Laser alignment of dibromodifluorosilane at 5 GW/cm²

Treat dibromodifluorosilane (SMILES F[Si](F)(Br)Br) as a rigid rotor with polarizabilities 12.11, 9 and 8.06 Å³ along its principal axes of inertia a, b and c (B3LYP/def2-SVPD), in a linearly polarized, nonresonant laser. With no angular momentum about the polarization, a state is a function of the polarization's direction n = (x, y, z) in that frame. In GHz, with L = −i n×∇ on the unit sphere, rounded rotational constants, a coupling of 0.3163 per Å³·GW/cm² and an isotropic shift dropped,

H = 2.27 L_x² + 0.855 L_y² + 0.736 L_z² − 6.41x² − 1.49y².

Ignoring nuclear spin, bound the ground level E, the distance δ to the lowest level that is odd under n → −n, and the alignment ⟨x²⟩. All claims are about this model, not about experiment.

Bounds, including derived ones, are rounded outwards (lower ones down, upper ones up). Percentages come from the printed numbers.

Write X = x², Y = y² and Z = z², so that X + Y + Z = 1. Since ‖(iL_x − w·yz)ψ‖² ≥ 0, L_x² ≥ w(Z − Y) − w²YZ for any real w, and cyclically for the other axes. The choices w = (−0.147, 2.044, −1.944) give

2.27 L_x² ≥ −0.33369(Z − Y) − 0.04905243YZ,
0.855 L_y² ≥ 1.74762(X − Z) − 3.57213528ZX,
0.736 L_z² ≥ −1.430784(Y − X) − 2.781444096XY,

so H ≥ U ≈ −3.2316X − 2.5871Y − 2.0813Z − 0.0491YZ − 3.5721ZX − 2.7814XY. A quadratic on a triangle is lowest at a corner, or at a stationary point of an edge or of the inside. The corners give −3.2316, −2.5871 and −2.0813, and the stationary points −3.6421 at (0.661, 0, 0.339) and −3.6420 at (0.616, 0.384, 0). Hence E ≥ −3.643, where the potential alone gives −6.41.

The table shows what each square is worth, with the other w's optimized again. If the w's add to zero, U is the local energy of the exponential of a quadratic form, as in Barta's method. Slack is the distance to the best upper bound below, −3.310356733, relative to the zero-point energy 3.10.

choice | bound | slack
all three free | −3.643 | 11%
sum zero: (−0.13, 2.05, −1.92) | −3.644 | 11%
without 2.27 L_x² | −3.652 | 11%
without 0.855 L_y² | −4.37 | 34%
without 0.736 L_z² | −4.220 | 29%

Here the third free parameter gains almost nothing over Barta's form.

From above, |x|² has ⟨x²⟩ = 5/7 and energy 1.591·4/3 − 6.41·5/7 − 1.49/7, so E ≤ −2.670, too high by 21% of the zero-point energy. To converge, keep the spherical harmonics of one parity up to degree J (Ritz's upper bound), and among the rest replace the potential by −6.41. That lowers H and leaves only degree J + 2 coupled, while higher degrees lie above 0.736(J + 4)(J + 5) − 6.41.

J (even, odd) | E | odd level | δ | time
0, 1 | [−4.0, −2.6] | [−2.92, −2.55] | [−0.4, 1.5] | 10 ms
2, 3 | [−3.315, −3.292] | [−2.8096, −2.8066] | [0.482, 0.509] | 10 ms
4, 5 | [−3.310364, −3.310283] | [−2.8092302, −2.8092245] | [0.501052, 0.501140] | 10 ms
6, 7 | [−3.310356818, −3.310356733] | [−2.8092297856, −2.8092297817] | [0.501126, 0.501128] | 20 ms

This passes the three squares at J = 2. Without the laser δ would be 1.591, so it is now 0.31 of that. E is concave in the coefficient 6.41 of −x², with slope −⟨x²⟩. It is at least −3.27622 at 6.35 and −3.34463 at 6.47, and at most −3.31035 midway. So (−3.27622 + 3.31035)/0.06 ≤ ⟨x²⟩ ≤ (−3.31035 + 3.34463)/0.06, and the a axis of dibromodifluorosilane has 0.5688 ≤ ⟨x²⟩ ≤ 0.5714. The last Ritz state has means (0.57, 0.221, 0.209) for (X, Y, Z), uncertified.

Gaps and ratios use the printed bounds unless stated. Intermediate decimals and uncertified values are each rounded from full precision.